Bounds on the spin states of a dimer of corner-sharing t₂g ions with 10 electrons

The cluster has six orbitals and 10 electrons, with model parameters in eV:
- ion A: orbitals xz, yz and xy at ε = 0; U = 1.5, J = 0.3
- ion B: orbitals xz, yz and xy at ε = −1; U = 1.5, J = 0.3
Each atom has Σ εᵢnᵢ + U Σ nᵢ↑nᵢ↓, plus Kanamori's (U − 5J/2)nᵢnⱼ − 2J Sᵢ·Sⱼ + J(c†ᵢ↑c†ᵢ↓cⱼ↓cⱼ↑ + h.c.) for each pair of its orbitals. The hopping −t Σσ (c†ᵢσ cⱼσ + h.c.) has t = 0.1 for A(xz)–B(xz) and A(yz)–B(yz).

E(S) is this finite model's lowest energy with total spin S, measured from 12.6 eV, the rounded minimum without hopping. Which spin is lowest, and how much of the Hilbert space does a proof need?

Bounds are rounded outwards (lower ones down, upper ones up). Unless stated otherwise, differences and percentages come from the printed numbers, and those marked ≤ are rounded up.

Write n(s) for an atom with n electrons and spin s. The atomic multiplets used below are
- A: 4(1) at 5.1; 4(0) at 5.7; 5(1/2) at 9; 6(0) at 13.5
- B: 4(1) at 1.1; 4(0) at 1.7; 5(1/2) at 4; 6(0) at 7.5

Sort the states of spin S into classes by the multiplet on each atom. If a state's parts have lengths xₖ, then ⟨H⟩ ≥ Σ fₖxₖ² − 2Σ τₖₗxₖxₗ, where fₖ is class k's atomic energy and τₖₗ, for l < k, is the norm of the hopping between two classes. So this comparison matrix's lowest eigenvalue bounds E(S) from below. H also conserves the parity of the electron count in each of {A(xz), B(xz)}, {A(yz), B(yz)}, A(xy) and B(xy), so each parity sector can have its own matrix, and E(S) is at least the least of their bounds. Numerically a lowest state lies in (odd, odd, even, even) for S = 0 and 1. There the matrix has three classes for S = 0 and three classes for S = 1.

class | A B | f | τ to earlier rows, S = 0 | τ to earlier rows, S = 1 | x² at the bound, S = 1 | true weight
1 | 4(1) 6(0) | 0 | no such state | – | 0.904 | 0.904
2 | 5(1/2) 5(1/2) | 0.4 | – | 0.141 to 1 | 0.095 | 0.095
3 | 4(0) 6(0) | 0.6 | 0.141 to 2 | no such state | – | –
4 | 6(0) 4(1) | 2 | no such state | 0.141 to 2 | 0.0005 | 0.0005
5 | 6(0) 4(0) | 2.6 | 0.141 to 2 | no such state | – | –

With their entries unrounded, the matrices' lowest eigenvalues are at least 0.3198 and −0.0459. Next, keep all states below a cut in f. Alone they give an upper bound. Keeping their coupling to the rest, whose own block is replaced by floors from its comparison matrix, gives a lower bound. For S = 1 the cuts keep 12 and 15 of 15 states. The last row is a verified diagonalization, and the others took 0.06 s in all.

method | E(0) | E(1)
classes by charge alone | ≥ 0.319 | ≥ −0.046
classes by multiplet | ≥ 0.307 | ≥ −0.046
classes by multiplet and parity | ≥ 0.307 | ≥ −0.046
cut at 1 eV | [0.319, 0.327] | [−0.046, −0.044]
cut at 3 eV | [0.319, 0.320] | [−0.046, −0.045]
all states | [0.3198, 0.3199] | [−0.0459, −0.0458]

For S = 1 the multiplet bound in the sector shown is tight to 10⁻⁶ eV before rounding. Finer classes needn't help: for S = 0, splitting the charge classes by multiplet lowers the bound. The ground state is a triplet, and the singlet is 365.6 to 365.8 meV higher. Given its upper bound, the rows down to classes by charge alone already exclude the other spin shown.

With every hopping scaled, the bound by multiplet and parity and a numerical eigenvector give these brackets.

factor | E(0) | E(1) | width/|E(1)|
0.25 | [0.39239, 0.39339] | [−0.00311, −0.00310] | –
0.5 | [0.3718, 0.3755] | [−0.01221, −0.01220] | ≤0.09%
1.5 | [0.227, 0.252] | [−0.09503, −0.09502] | ≤0.02%
2 | [0.138, 0.178] | [−0.15460, −0.15459] | ≤0.01%